An electron around a charged core in a spherical shell: local-energy bounds

In effective atomic units, H = −½∇² − 27/r⁴ − 2/r acts in the 3D continuum region 3 < r < 12, with ψ = 0 on both walls. The core's polarizability is 54. Bound E, the second level with ℓ = 0, from both sides. Levels are counted within that sector.

Bounds, including intermediate ones, are rounded outwards (lower ones down, upper ones up). Gaps and shortfalls come from the printed numbers.

Since −27/r⁴ − 2/r ≥ −1, and the second level without it is at least 0.2436, E ≥ −0.7564. The term −27/r⁴ is at least −1/3. Removing the walls at r = 3 and 12 lowers every level, to the Coulomb level n = 2, so E ≥ −2²/(2·2²) − 1/3 ≥ −0.8334.

Put r = 3 + 9x and write the radial function as f(x)/r. On 0 < x < 1,
  Hf = [−(1 + 12x + 54x² + 108x³ + 81x⁴)f″ − (162 + 972x + 2916x² + 2916x³)f]/(162 + 1944x + 8748x² + 17496x³ + 13122x⁴).
The boundary conditions are f(0) = 0 and f(1) = 0. Any such f with one simple node and a bounded local energy e = Hf/f is the second eigenfunction of H − e, with eigenvalue 0, so E lies between the extremes of e. The node is put at x = 3/8. For e to stay finite, f needs f″(0) = 0, f″(1) = 0 and f″(3/8) = 0.

The simplest choice is f = 2727x − 55470x³ + 136015x⁴ − 119880x⁵ + 36608x⁶ = x(1 − x)(3 − 8x)(909 + 3333x − 8693x² + 4576x³). Then e = (−6053 − 38249x − 23109x² − 15498x³ + 890298x⁴ + 147582x⁵ − 2223936x⁶)/(24543 + 384507x + 2170503x² + 4817178x³ + 515241x⁴ − 11387709x⁵ − 5667975x⁶ + 10007712x⁷), which is least at x = 1 and greatest near x = 0.52, so −1.47 ≤ E ≤ 0.00.

Degree 7 allows:
  f = x(1 − x)(3 − 8x)(72 + 264x − 848x² + 781x³ − 244x⁴) = 216x − 4872x³ + 13783x⁴ − 16107x⁵ + 8932x⁶ − 1952x⁷,
  f′ = 216 − 14616x² + 55132x³ − 80535x⁴ + 53592x⁵ − 13664x⁶,
  f″ = −29232x + 165396x² − 322140x³ + 267960x⁴ − 81984x⁵,
  (162 + 1944x + 8748x² + 17496x³ + 13122x⁴)·Hf = −5760x − 24564x² + 75324x³ − 303726x⁴ + 2186058x⁵ − 3867444x⁶ − 8100x⁷ + 9969156x⁸ − 13712976x⁹ + 5692032x¹⁰,
  e = (−320 − 2538x − 4268x² − 25755x³ + 38394x⁴ − 5400x⁵ − 122634x⁶ + 118584x⁷)/(1944 + 30456x + 167616x² + 341199x³ − 62640x⁴ − 835758x⁵ + 67068x⁶ + 996543x⁷ − 533628x⁸).
Expand both polynomials in x^j(1 − x)^(8 − j):
j | numerator | denominator | ratio
0 | −320 | 1944 | −0.165
1 | −5098 | 46008 | −0.111
2 | −30994 | 435240 | −0.071
3 | −122581 | 2095335 | −0.059
4 | −265631 | 5359635 | −0.050
5 | −301484 | 6852816 | −0.044
6 | −292298 | 3804192 | −0.077
7 | −164017 | 1313280 | −0.125
8 | −3937 | 172800 | −0.023
The denominators are positive, so f has no other zero and e is a weighted mean of the ratios. Rows 0 and 8, rounded outwards, prove −0.165 ≤ E ≤ −0.022.

Degree 9 does better:
  f = x(1 − x)(3 − 8x)(72 + 264x − 1019x² + 1423x³ − 1109x⁴ + 488x⁵ − 94x⁶) = 216x − 5385x³ + 17590x⁴ − 27132x⁵ + 25047x⁶ − 14522x⁷ + 4938x⁸ − 752x⁹,
  f′ = 216 − 16155x² + 70360x³ − 135660x⁴ + 150282x⁵ − 101654x⁶ + 39504x⁷ − 6768x⁸,
  f″ = −32310x + 211080x² − 542640x³ + 751410x⁴ − 609924x⁵ + 276528x⁶ − 54144x⁷,
  (162 + 1944x + 8748x² + 17496x³ + 13122x⁴)·Hf = −2682x − 33312x² − 3066x³ − 393786x⁴ + 3716598x⁵ − 5301030x⁶ − 1695384x⁷ + 10120086x⁸ − 12906216x⁹ + 12126672x¹⁰ − 7820712x¹¹ + 2192832x¹²,
  e = (−149 − 2397x − 8562x² − 46879x³ + 57420x⁴ + 41049x⁵ − 96795x⁶ + 97848x⁷ − 100116x⁸ + 45684x⁹)/(1944 + 30456x + 162999x² + 303129x³ − 127305x⁴ − 665442x⁵ + 459567x⁶ + 559305x⁷ − 1139427x⁸ + 793152x⁹ − 205578x¹⁰).
Expand both polynomials in x^j(1 − x)^(10 − j):
j | numerator | denominator | ratio
0 | −149 | 1944 | −0.0766
1 | −3887 | 49896 | −0.0779
2 | −36840 | 524583 | −0.0702
3 | −219547 | 2936817 | −0.0748
4 | −743107 | 9525114 | −0.0780
5 | −1417932 | 18391725 | −0.0771
6 | −1603667 | 21487923 | −0.0746
7 | −1069907 | 15726096 | −0.0680
8 | −432744 | 6845472 | −0.0632
9 | −118131 | 1658880 | −0.0712
10 | −12897 | 172800 | −0.0746
Rows 4 and 8, rounded outwards, prove −0.0781 ≤ E ≤ −0.0632. Subdivision sharpens that to −0.0768 ≤ E ≤ −0.0687, with e least near x = 0.008.

The next level in the sector is Δ ≈ 0.293 higher. Polynomials that share a numerical solution's node, near x = 0.3731, are fitted to flatten e about its energy. Checked exactly, they give:
degree | lower | upper | gap/Δ | seconds
8 | −0.081 | −0.062 | 0.065 | 0.01
10 | −0.07206 | −0.07108 | 0.0033 | 0.02
12 | −0.07199 | −0.07113 | 0.0029 | 0.02
14 | −0.07174 | −0.07142 | 0.0011 | 0.04
17 | −0.071599 | −0.071565 | 1.2e-4 | 0.06
20 | −0.0715836 | −0.0715810 | 8.9e-6 | 0.08
24 | −0.071582310 | −0.071582260 | 1.7e-7 | 0.1

At E ≈ −0.07158 the eigenfunction's series begins x − 25.1x³ + 81x⁴ − 103x⁵, and f/216 begins x − 24.9x³ + 81.4x⁴ − 126x⁵. The printed f of degree 9 has ⟨r⟩ ≈ 7.880, against 7.878 for the eigenfunction (both uncertified). Its bounds are 0.028 Δ apart, while its mean energy is only 6.6e-6 Δ above E (from unrounded values). With the node held at 3/8, the fit of degree 24 gives only −0.0763 ≤ E ≤ −0.0698, a gap of 0.022 Δ. The comparison bounds fall short of the best upper bound by 2.3 Δ (potential's minimum) and 2.6 Δ (free atom).

Local-energy bounds on the lowest level at four values of ℓ:
ℓ | lower | upper
0 | −0.27969 | −0.27968
1 | −0.24759 | −0.24758
2 | −0.18846 | −0.18845
3 | −0.11197 | −0.11196
So E lies above the lowest levels of ℓ = 0, 1, 2 and 3.